The one-dimensional soft-Coulomb model of [Li–He]⁺

Four electrons on a continuous line repel by w(r) = 1/√(r² + 2.25), in atomic units. Fixed nuclei of charges 3 and 2 at x = −3 and 3 attract each with v(x) = −3/√((x + 3)² + 2.25) − 2/√((x − 3)² + 2.25). E is the lowest triplet, and E′ the second triplet. Nuclear repulsion is not included.

Bounds, including those on v and orbital energies, are rounded outwards (lower ones down, upper ones up). Gaps come from the printed numbers.

Cutting the line at ±20 with Neumann conditions can only lower E, and v ≥ −0.263 outside. With one, two, three or four electrons out there, their repulsion dropped and the rest bounded as below, the energy is at least −4.571 − 0.263 = −4.834, −3.392 − 2 × 0.263 = −3.918, −1.959 − 3 × 0.263 = −2.748 or −4 × 0.263 = −1.052. So a lower bound for |x| < 20 holds on the whole line, up to −4.834.

At the nuclei, v(−3) = −2 − 2/√38.25 = −2.323 and v(3) = −3/√38.25 − 4/3 = −1.818. Inside the cuts, orbitals 1 to 7 have energies of at least −1.959, −1.567, −1.401, −1.142, −0.928, −0.745, −0.602. Dropping w gives E ≥ −2 × 1.959 − 1.567 − 1.401 = −6.886.

A preliminary trial state gives E ≤ −5.04. Bazley's inequality w ≥ P[P(w + c)⁻¹P]⁻¹P − c holds for any projection P and shift c > 0. If P keeps the orbital products with energy under the cutoff −5.04 + 6c, all others stay at or above −5.04, and a finite matrix gives the bound. Projected singly, the pairs in the orbitals (1,1,2,3), even or odd under exchange, would trade means for harmonic means:
pair | number | ⟨w⟩ | 1/⟨1/(w + 0.02)⟩ − 0.02
(1,1) even | 1 | 0.544 | 0.516
(1,2) odd | 1.5 | 0.219 − 0.007 ≈ 0.212 | 0.191
(1,2) even | 0.5 | 0.219 + 0.007 ≈ 0.226 | 0.196
(1,3) odd | 1.5 | 0.399 − 0.050 ≈ 0.349 | 0.296
(1,3) even | 0.5 | 0.399 + 0.050 ≈ 0.449 | 0.354
(2,3) odd | 1 | 0.291 − 0.056 ≈ 0.235 | 0.200
First order is about −6.886 + 0.544 + 1.5 × 0.212 + 0.5 × 0.226 + 1.5 × 0.349 + 0.5 × 0.449 + 0.235 ≈ −4.928. The cutoff −4.92 keeps 206 triplets and gives −5.051. The best trial state's main configurations in the first eight orbitals have these uncertified weights.
orbitals | energy | in that matrix's lowest state | in the best trial state
(1,1,2,3) | −2 × 1.959 − 1.567 − 1.401 = −6.886 | 0.6949 | 0.6929
(1,1,2,4) | −2 × 1.959 − 1.567 − 1.142 = −6.627 | 0.1407 | 0.1399
(1,1,2,5) | −2 × 1.959 − 1.567 − 0.928 = −6.413 | 0.1110 | 0.1110
(1,2,3,4) | −1.959 − 1.567 − 1.401 − 1.142 = −6.069 | 0.0252 | 0.0261
(1,1,3,4) | −2 × 1.959 − 1.401 − 1.142 = −6.461 | 0.0055 | 0.0055
(1,2,3,3) | −1.959 − 1.567 − 2 × 1.401 = −6.328 | 0.0053 | 0.0051
(1,1,2,7) | −2 × 1.959 − 1.567 − 0.602 = −6.087 | 0.0046 | 0.0048
all others | – | 0.0128 | 0.0147

Rayleigh–Ritz with walls at ±20 gives upper bounds, and gaps are relative to w's effect, 1.84.
c | cutoff | Neumann states | lower | upper | gap | time
0.02 | −4.92 | 206 | −5.0502 | −5.0435 | 0.36% | 0.12 s
0.1 | −4.44 | 502 | −5.0470 | −5.0441 | 0.16% | 0.25 s
0.2 | −3.84 | 1337 | −5.0456 | −5.0443 | 0.071% | 1.4 s
So −5.0456 ≤ E ≤ −5.0443. The trial state has ⟨Σw⟩ ≈ 1.70 and largest natural occupations 1.988, 0.998, 0.995, 0.011, with 2.49 and 1.51 electrons nearest to x = −3 and 3.

The same method encloses the other state.
state | bound without w (inside the cuts) | main orbitals and weight | lower | upper | minus E
second triplet | −6.627 | (1,1,2,4), 48% | −4.9138 | −4.9119 | [0.1305, 0.1337]

Moving the two nuclei gives:
distance | nuclear repulsion | that plus E | E′ − E
5 | 6w(5) = 1.1494 | [−4.0700, −4.0671] | [0.1505, 0.1564]
5.5 | 6w(5.5) = 1.0525 | [−4.0752, −4.0723] | [0.1412, 0.1472]
6 | 6w(6) = 0.97014 | [−4.0755, −4.0741] | [0.1305, 0.1337]
6.5 | 6w(6.5) = 0.8994 | [−4.0759, −4.0730] | [0.1159, 0.1222]
7.5 | 6w(7.5) = 0.7845 | [−4.0697, −4.0666] | [0.0889, 0.0954]
So along this path the total has a local minimum between 5 and 7.5.